A rational local energy for a sextic potential on the line

(a) A particle on the line has H = −d²/dx² + V with V = x⁶/2 + x⁴/2 + x² (ħ²/2m = 1). E₀ is its lowest energy. Bound E₀ by Barta's inequality, with a polynomial factor in the positive function, and by a trial state.
(b) As in (a), with V = 4x⁶ + x⁴/2 + x².

Bounds are rounded outwards (lower ones down, upper ones up). Gaps and percentages come from the rounded numbers as printed.

(a) The ground state has no node, so work among even states. By symmetry all formulas are written for x > 0.

If ψ > 0 and U = Hψ/ψ, the energy of any gψ is ∫ψ²(g′² + Ug²), so E₀ ≥ inf U.

Take ψ = φ = e^(−2x²/3). Then
  ψ′/φ = −4x/3
  ψ″/φ = 16x²/9 − 4/3
  U = x⁶/2 + x⁴/2 − 7x²/9 + 4/3
  U − 9/8 = x⁶/2 + x⁴/2 − 7x²/9 + 5/24 = (1/2)x²(x² − 1/2)² + (x² − 65/144)² + 95/20736 ≥ 0
so E₀ ≥ 9/8 = 1.125.

Take ψ = (1 + 7x²/16)φ with φ = e^(−35x²/32). Then
  ψ′/φ = −245x³/256 − 21x/16
  ψ″/φ = 8575x⁴/4096 − 21/16
  U = (7x⁸/32 + 23x⁶/32 − 4735x⁴/4096 + x² + 21/16)/(1 + 7x²/16)
  (7x² + 16)(U − 21/16) = 7x⁸/2 + 23x⁶/2 − 4735x⁴/256 + 109x²/16 = (7/2)x⁴(x² − 1/2)² + 15x²(x² − 2/3)² + 161x⁴/256 + 7x²/48 ≥ 0
so E₀ ≥ 21/16 = 1.3125.

Take ψ = (1 + 9x²/10 + 7x⁴/20)φ with φ = e^(−8x²/5). Then
  ψ′/φ = −28x⁵/25 − 37x³/25 − 7x/5
  ψ″/φ = 448x⁶/125 − 108x⁴/125 + x²/25 − 7/5
  U = (7x¹⁰/40 + 5x⁸/8 − 571x⁶/250 + 283x⁴/125 + 24x²/25 + 7/5)/(1 + 9x²/10 + 7x⁴/20)
  (7x⁴ + 18x² + 20)(U − 2773/2000) = 7x¹⁰/2 + 25x⁸/2 − 1142x⁶/25 + 71149x⁴/2000 − 5757x²/1000 + 27/100 = (x² − 1/10)²[(x² − 7/6)²(7x²/2 + 161/30) + 16(x² − 2119/1920)² + 949/27648] + 157x²/4000 + 69/40000 ≥ 0
so E₀ ≥ 2773/2000 = 1.3865.

Upper bound. The mean energy of any trial state is at least E₀. The state ψ = e^(−ax²/2) has ⟨xⁿ⁺²⟩/⟨xⁿ⟩ = (n + 1)/(2a), and kinetic energy a/2. So ⟨H⟩ = a/2 + 15/(16a³) + 3/(8a²) + 1/(2a), which has a minimum near a = 1.86, and a = 2 gives E₀ ≤ 1 + 15/128 + 3/32 + 1/4 = 187/128 < 1.4610.

A more flexible state does better. Take ψ = (1 + 11x²/16)φ with φ = e^(−11x²/8), so that ψ′/φ = −121x³/64 − 11x/8. Averaging over the normalized φ², ⟨xⁿ⁺²⟩/⟨xⁿ⟩ = 2(n + 1)/11, so ⟨x²⟩ = 2/11, ⟨x⁴⟩ = 12/121, ⟨x⁶⟩ = 120/1331, ⟨x⁸⟩ = 1680/14641 and ⟨x¹⁰⟩ = 30240/161051. Then
  norm = ⟨121x⁴/256 + 11x²/8 + 1⟩ = 3/64 + 1/4 + 1 = 83/64
  kinetic = ⟨14641x⁶/4096 + 1331x⁴/256 + 121x²/64⟩ = 165/512 + 33/64 + 11/32 = 605/512
  potential = ⟨121x¹⁰/512 + 473x⁸/512 + 425x⁶/256 + 15x⁴/8 + x²⟩ = 945/21296 + 4515/42592 + 6375/42592 + 45/242 + 2/11 = 7111/10648
and E₀ ≤ (605/512 + 7111/10648)/(83/64) < 1.4261.

So 1.3865 ≤ E₀ ≤ 1.4261, a gap of 2.8% of the zero-point energy. Numerically (uncertified) E₀ ≈ 1.42132. On the same scale the lower bounds 1.1250, 1.3125 and 1.3865 miss it by 21%, 7.7% and 2.4%, and the upper bounds 1.4610 and 1.4261 by 2.8% and 0.34%.

(b) Take ψ = φ = e^(−3x²/4). Then
  ψ′/φ = −3x/2
  ψ″/φ = 9x²/4 − 3/2
  U = 4x⁶ + x⁴/2 − 5x²/4 + 3/2
  U − 5/4 = 4x⁶ + x⁴/2 − 5x²/4 + 1/4 = (x² − 1/4)²(4x² + 2) + (1/2)(x² − 1/2)² ≥ 0
so E₀ ≥ 5/4 = 1.25.

Take ψ = (1 + 7x²/8)φ with φ = e^(−27x²/16). Then
  ψ′/φ = −189x³/64 − 13x/8
  ψ″/φ = 5103x⁴/512 − 27x²/8 − 13/8
  U = (7x⁸/2 + 71x⁶/16 − 4399x⁴/512 + 35x²/8 + 13/8)/(1 + 7x²/8)
  (7x² + 8)(U − 13/8) = 28x⁸ + 71x⁶/2 − 4399x⁴/64 + 189x²/8 = 28x⁴(x² − 1/2)² + (127/2)x²(x² − 3/5)² + 149x⁴/320 + 153x²/200 ≥ 0
so E₀ ≥ 13/8 = 1.625.

Take ψ = (1 + 37x²/25 + x⁴)φ with φ = e^(−12x²/5). Then
  ψ′/φ = −24x⁵/5 − 388x³/125 − 46x/25
  ψ″/φ = 576x⁶/25 − 5688x⁴/625 − 12x²/25 − 46/25
  U = (4x¹⁰ + 321x⁸/50 − 173x⁶/10 + 13851x⁴/1250 + 37x²/25 + 46/25)/(1 + 37x²/25 + x⁴)
  (25x⁴ + 37x² + 25)(U − 359/200) = 100x¹⁰ + 321x⁸/2 − 865x⁶/2 + 46429x⁴/200 − 5883x²/200 + 9/8 = (x² − 1/12)²[100x²(x² − 2/3)² + (621/2)(x² − 4033/5589)² + 32435/100602] + 35357x⁴/21600 + 4193x²/10800 ≥ 0
so E₀ ≥ 359/200 = 1.795.

Upper bound. The state ψ = e^(−ax²/2) has ⟨xⁿ⁺²⟩/⟨xⁿ⟩ = (n + 1)/(2a), and kinetic energy a/2. So ⟨H⟩ = a/2 + 15/(2a³) + 3/(8a²) + 1/(2a), which has a minimum near a = 2.74, and a = 3 gives E₀ ≤ 3/2 + 5/18 + 1/24 + 1/6 = 143/72 < 1.987.

A more flexible state does better. Take ψ = (1 + 3x²/2)φ with φ = e^(−9x²/4), so that ψ′/φ = −27x³/4 − 3x/2. Averaging over the normalized φ², ⟨xⁿ⁺²⟩/⟨xⁿ⟩ = (n + 1)/9, so ⟨x²⟩ = 1/9, ⟨x⁴⟩ = 1/27, ⟨x⁶⟩ = 5/243, ⟨x⁸⟩ = 35/2187 and ⟨x¹⁰⟩ = 35/2187. Then
  norm = ⟨9x⁴/4 + 3x² + 1⟩ = 1/12 + 1/3 + 1 = 17/12
  kinetic = ⟨729x⁶/16 + 81x⁴/4 + 9x²/4⟩ = 15/16 + 3/4 + 1/4 = 31/16
  potential = ⟨9x¹⁰ + 105x⁸/8 + 31x⁶/4 + 7x⁴/2 + x²⟩ = 35/243 + 1225/5832 + 155/972 + 7/54 + 1/9 = 4399/5832
and E₀ ≤ (31/16 + 4399/5832)/(17/12) = 31397/16524 < 1.901.

So 1.795 ≤ E₀ ≤ 1.901, a gap of 5.6% of the zero-point energy. Numerically (uncertified) E₀ ≈ 1.8844. On the same scale the lower bounds 1.250, 1.625 and 1.795 miss it by 34%, 14% and 4.7%, and the upper bounds 1.987 and 1.901 by 5.4% and 0.88%.